The Jordan–Wigner solution of the XY model in a field on an open chain of five sites

Each site has a spin ½ with Pauli matrices X, Y, Z, and a string is a product of these. Enclose the lowest eigenvalue E₀ of
  (a) H = 2X₁X₂ − 3X₂X₃ − 3X₃X₄ + 2X₄X₅ + 2Y₁Y₂ + 2Y₂Y₃ + 2Y₃Y₄ + 2Y₄Y₅ − 2Z₁ − 2Z₂ − 3Z₃ − 2Z₄ − 2Z₅
  (b) H = 2X₁X₂ − X₂X₃ − X₃X₄ + 2X₄X₅ − Y₁Y₂ + 2Y₂Y₃ + 2Y₃Y₄ − Y₄Y₅ − Z₁ − 3Z₂ − Z₃ − 3Z₄ − Z₅
  (c) H = −3X₁X₂ − X₂X₃ − X₃X₄ − 3X₄X₅ − 3Y₁Y₂ − Y₂Y₃ − Y₃Y₄ − 3Y₄Y₅ − 2Z₁ − Z₂ − 3Z₃ − Z₄ − 2Z₅

Bounds, including intermediate ones, are rounded outwards (lower ones down, upper ones up). Percentages come from the rounded numbers as printed.

(a) Let aⱼ = Z₁⋯Zⱼ₋₁Xⱼ and bⱼ = Z₁⋯Zⱼ₋₁Yⱼ, which all anticommute and square to 1. Then X₁X₂ = ia₂b₁, X₂X₃ = ia₃b₂, X₃X₄ = ia₄b₃, X₄X₅ = ia₅b₄, Y₁Y₂ = ia₁b₂, Y₂Y₃ = ia₂b₃, Y₃Y₄ = ia₃b₄, Y₄Y₅ = ia₄b₅, Z₁ = −ia₁b₁, Z₂ = −ia₂b₂, Z₃ = −ia₃b₃, Z₄ = −ia₄b₄, Z₅ = −ia₅b₅. So H = Σ Mⱼₖ iaⱼbₖ. Rotating the a's and the b's separately makes M diagonal, so the levels are Σ ±ε over its singular values ε.

Here M = [[2, 2, 0, 0, 0], [2, 2, 2, 0, 0], [0, −3, 3, 2, 0], [0, 0, −3, 2, 2], [0, 0, 0, 2, 2]] and MMᵀ = [[8, 8, −6, 0, 0], [8, 12, 0, −6, 0], [−6, 0, 22, −5, 4], [0, −6, −5, 17, 8], [0, 0, 4, 8, 8]], with characteristic polynomial x⁵ − 67x⁴ + 1481x³ − 11216x² + 10816x = x(x⁴ − 67x³ + 1481x² − 11216x + 10816). Its roots x = ε² give
  ε² = 0, so ε = 0
  1.05 < ε < 1.06, where x⁴ − 67x³ + 1481x² − 11216x + 10816 goes from about 162 to −10
  3.84 < ε < 3.85, where it goes from about −90 to 31
  4.94 < ε < 4.95, where it goes from about 31 to −17
  5.15 < ε < 5.16, where it goes from about −53 to 11
The lowest level is at least −1.06 − 3.85 − 4.95 − 5.16 = −15.02 and at most −14.980.

So −15.020 ≤ E₀ ≤ −14.980, and a zero mode makes it degenerate. The term-by-term bound, −29, is 93% deeper than this lower bound.

(b) Here M = [[1, −1, 0, 0, 0], [2, 3, 2, 0, 0], [0, −1, 1, 2, 0], [0, 0, −1, 3, −1], [0, 0, 0, 2, 1]] and MMᵀ = [[2, −1, 1, 0, 0], [−1, 17, −1, −2, 0], [1, −1, 6, 5, 4], [0, −2, 5, 11, 5], [0, 0, 4, 5, 5]], with characteristic polynomial x⁵ − 41x⁴ + 530x³ − 2339x² + 3874x − 2025 = (x − 1)(x⁴ − 40x³ + 490x² − 1849x + 2025). Its roots x = ε² give
  ε² = 1, so ε = 1
  1.39 < ε < 1.4, where x⁴ − 40x³ + 490x² − 1849x + 2025 goes from about 7.2 to −3.1
  1.87 < ε < 1.88, where it goes from about −9.8 to 0.95
  3.9 < ε < 3.91, where it goes from about 31 to −18
  4.38 < ε < 4.39, where it goes from about −78 to 15
The lowest level is at least −1 − 1.4 − 1.88 − 3.91 − 4.39 = −12.58 and at most −12.540.

So −12.580 ≤ E₀ ≤ −12.540, and the gap 2ε to the next level is at least 2. The term-by-term bound, −21, is 67% deeper than this lower bound.

(c) Here M = [[2, −3, 0, 0, 0], [−3, 1, −1, 0, 0], [0, −1, 3, −1, 0], [0, 0, −1, 1, −3], [0, 0, 0, −3, 2]] and MMᵀ = [[13, −9, 3, 0, 0], [−9, 11, −4, 1, 0], [3, −4, 11, −4, 3], [0, 1, −4, 11, −9], [0, 0, 3, −9, 13]], with characteristic polynomial x⁵ − 59x⁴ + 1177x³ − 9289x² + 29075x − 30625 = (x − 25)(x² − 11x + 25)(x² − 23x + 49). Its roots x = ε² give
  ε² = 25, so ε = 5
  ε² = 11/2 − √21/2, so 1.791 < ε < 1.792
  ε² = 11/2 + √21/2, so 2.791 < ε < 2.792
  ε² = 23/2 − 3√37/2, so 1.541 < ε < 1.542
  ε² = 23/2 + 3√37/2, so 4.541 < ε < 4.542
The lowest level is at least −1.542 − 1.792 − 2.792 − 4.542 − 5 = −15.668 and at most −15.664.

So −15.668 ≤ E₀ ≤ −15.664, and the gap 2ε to the next level is at least 3.082. The term-by-term bound, −25, is 60% deeper than this lower bound.